Temple and Schur bounds for Ni₃ as a triangle

All 3 sites are Ni²⁺ (s = 1). H = Σ J Sᵢ·Sⱼ over 3 bonds (model values, cm⁻¹):
J = 10 on 2–3
J = 8 on 1–2
J = 7 on 1–3
Bound E(S), the lowest energy of total spin S, and find the ground state's spin.

Bounds are rounded outwards (lower ones down, upper ones up), and the squared elements w and the terms of Schur's sum are rounded up. Errors and differences come from the printed numbers.

With S(…) summing spins, H is H₀ = 10 S₂·S₃ + 7 S₁·S(2,3) plus V = S₁·S₂. If S(2,3) has spin a, H₀ has Kambe's levels ε = 1.5 a(a+1) + 3.5 S(S+1) − 27. Also S₁·S₂ ≥ −1×(1 + 1) = −2.

By Weyl, a sector's nth level is at least its nth ε − 2; ρ is this bound for n = 2. Its first Kambe state has ⟨H⟩ = η ≥ E, where each bond of V adds J × projection factors × the dot product of the groups it joins. V's squared elements w to other states follow from 6j symbols, and only nonzero ones are listed. Temple gives E ≥ η − Σw/(ρ − η) if η < ρ. The Schur complement gives E ≥ L if L < ρ and Σ w/(ε − 2 − L) ≤ η − L.

S = 1, 3 multiplets: a = 0 at ε = −20, 1 at −17, 2 at −11.
  η = −20 + 0 = −20, and ρ = −19.
  To a = 1 at −17: w < 1.334
  Temple: E ≥ −20 − 1.334/1 ≥ −21.334.
  Schur: L = −20.759 works, as 1.334/1.759 ≤ 0.7584 ≤ 0.759.

S = 0, 1 multiplet: a = 1 at ε = −24.
  η = −24 + 1×(1/2)×(−2) = −25, which is E.

Diagonalization certifies −20.45876 ≤ E(1) ≤ −20.45875. Errors from that upper end, relative to η − E ≈ −20 + 20.45875 = 0.45875, with Schur and Ritz keeping the lowest Kambe states exactly:
  Weyl: ≥ −22 (336%)
  Temple: ≥ −21.334 (191%)
  1 state: ≥ −20.759 (65%), ≤ −20 (100%)
  2 states: ≥ −20.45924 (0.11%), ≤ −20.4517 (1.5%)
Second-order perturbation theory, −20 − 1.334/3 ≈ −20.445, is too high by 3.0% of η − E.

For other spins Weyl gives E(2) ≥ −5 from a = 1, E(3) ≥ 22 from a = 2. So S = 0 is lowest, by between −20.45876 + 25 = 4.54124 and −20.45875 + 25 = 4.54125 cm⁻¹.